Energy bounds for the spin-1 XXZ chain with period-doubling bonds

An infinite chain has spins Sₙ of length 1 (ħ = 1). A bond of type A adds −2 (SˣₙSˣₙ₊₁ + SʸₙSʸₙ₊₁) − 4 SᶻₙSᶻₙ₊₁ to H, and one of type B adds SˣₙSˣₙ₊₁ + SʸₙSʸₙ₊₁ + 2 SᶻₙSᶻₙ₊₁. The letters are those of the infinite word that A → AB, B → AA generates. Bound the ground-state energy per site, e.

Bounds are rounded outwards (lower ones down, upper ones up). Gaps come from the printed bounds.

The word begins ABAAABABABAAABAAABAAABAB. The letter counts transform by [[1, 2], [1, 0]], with leading eigenvalue 2, so A and B have frequencies 2/3 and 1/3. Counting longer words in the substituted ones gives theirs likewise. Share each term equally among the windows of three spins that hold it. H is the sum of the windows' operators, so e is at least the mean of their lowest levels.

bonds | frequency | operator | lowest level
AA | 1/3 | −(Sˣ₁Sˣ₂ + Sʸ₁Sʸ₂) − 2 Sᶻ₁Sᶻ₂ − (Sˣ₂Sˣ₃ + Sʸ₂Sʸ₃) − 2 Sᶻ₂Sᶻ₃ | −4
AB | 1/3 | −(Sˣ₁Sˣ₂ + Sʸ₁Sʸ₂) − 2 Sᶻ₁Sᶻ₂ + 0.5 (Sˣ₂Sˣ₃ + Sʸ₂Sʸ₃) + Sᶻ₂Sᶻ₃ | −3.0934
BA | 1/3 | 0.5 (Sˣ₁Sˣ₂ + Sʸ₁Sʸ₂) + Sᶻ₁Sᶻ₂ − (Sˣ₂Sˣ₃ + Sʸ₂Sʸ₃) − 2 Sᶻ₂Sᶻ₃ | −3.0934

So e ≥ −3.3956.

On four spins equal shares give −3.3873. Shares may depend on the word, if they still add up along the chain. These optimized and rounded ones do better:

bonds | frequency | operator | lowest level
AAA | 1/6 | −0.9 (Sˣ₁Sˣ₂ + Sʸ₁Sʸ₂) − 0.25 Sᶻ₁Sᶻ₂ − 0.2 (Sˣ₂Sˣ₃ + Sʸ₂Sʸ₃) − 3.5 Sᶻ₂Sᶻ₃ − 0.9 (Sˣ₃Sˣ₄ + Sʸ₃Sʸ₄) − 0.25 Sᶻ₃Sᶻ₄ | −4
AAB | 1/6 | −0.9 (Sˣ₁Sˣ₂ + Sʸ₁Sʸ₂) − 0.25 Sᶻ₁Sᶻ₂ − 1.1 (Sˣ₂Sˣ₃ + Sʸ₂Sʸ₃) − 3.75 Sᶻ₂Sᶻ₃ + 0.5 (Sˣ₃Sˣ₄ + Sʸ₃Sʸ₄) + Sᶻ₃Sᶻ₄ | −5.0557
ABA | 1/3 | 0 | 0
BAA | 1/6 | 0.5 (Sˣ₁Sˣ₂ + Sʸ₁Sʸ₂) + Sᶻ₁Sᶻ₂ − 1.1 (Sˣ₂Sˣ₃ + Sʸ₂Sʸ₃) − 3.75 Sᶻ₂Sᶻ₃ − 0.9 (Sˣ₃Sˣ₄ + Sʸ₃Sʸ₄) − 0.25 Sᶻ₃Sᶻ₄ | −5.0557
BAB | 1/6 | 0.5 (Sˣ₁Sˣ₂ + Sʸ₁Sʸ₂) + Sᶻ₁Sᶻ₂ − 2 (Sˣ₂Sˣ₃ + Sʸ₂Sʸ₃) − 4 Sᶻ₂Sᶻ₃ + 0.5 (Sˣ₃Sˣ₄ + Sʸ₃Sʸ₄) + Sᶻ₃Sᶻ₄ | −6.1204

So e ≥ −3.3720.

From above, cut the chain into blocks in symmetrized ground states, so that cut bonds average to zero. For example, open blocks have ground energies −4.000 for A, −2.732 for B, −12.000 for AAA, −10.178 for AAB, −10.109 for ABA and −8.396 for BAB. Optimized cuts give e ≤ −1.99999 for blocks of up to 2 spins, −2.841 for 4, −2.973 for 6, −3.104 for 8 and −3.110 for 10. With up to six, the main blocks are AAABA (38% of the spins), ABAAA (38%) and AAA (16%). After 10 substitutions A and B become blocks of 1024 and 1024 spins that tile the chain with the frequencies of A and B. On them, matrix-product states of bond dimension 16 have energies of at most −3446.47 and −3446.47, so the mean energy over the mean length gives e ≤ −3.3656.

In the optimized lower bounds below, each window may pass to the next any operator on their common spins, which can beat the shares printed above. A gap is the distance to −3.3656, as a fraction of |e| ≈ 3.3656.

spins | words | equal shares | gap | optimized | gap | time
3 | 3 | −3.3956 | 0.89% | −3.3738 | 0.24% | 0.3 s
4 | 5 | −3.3873 | 0.64% | −3.3715 | 0.18% | 0.9 s
5 | 6 | −3.382 | 0.49% | −3.3693 | 0.11% | 8 s

Hence −3.3693 ≤ e ≤ −3.3656. The lower bound comes from the optimized windows of five spins in this table, by a separate certificate that is not printed.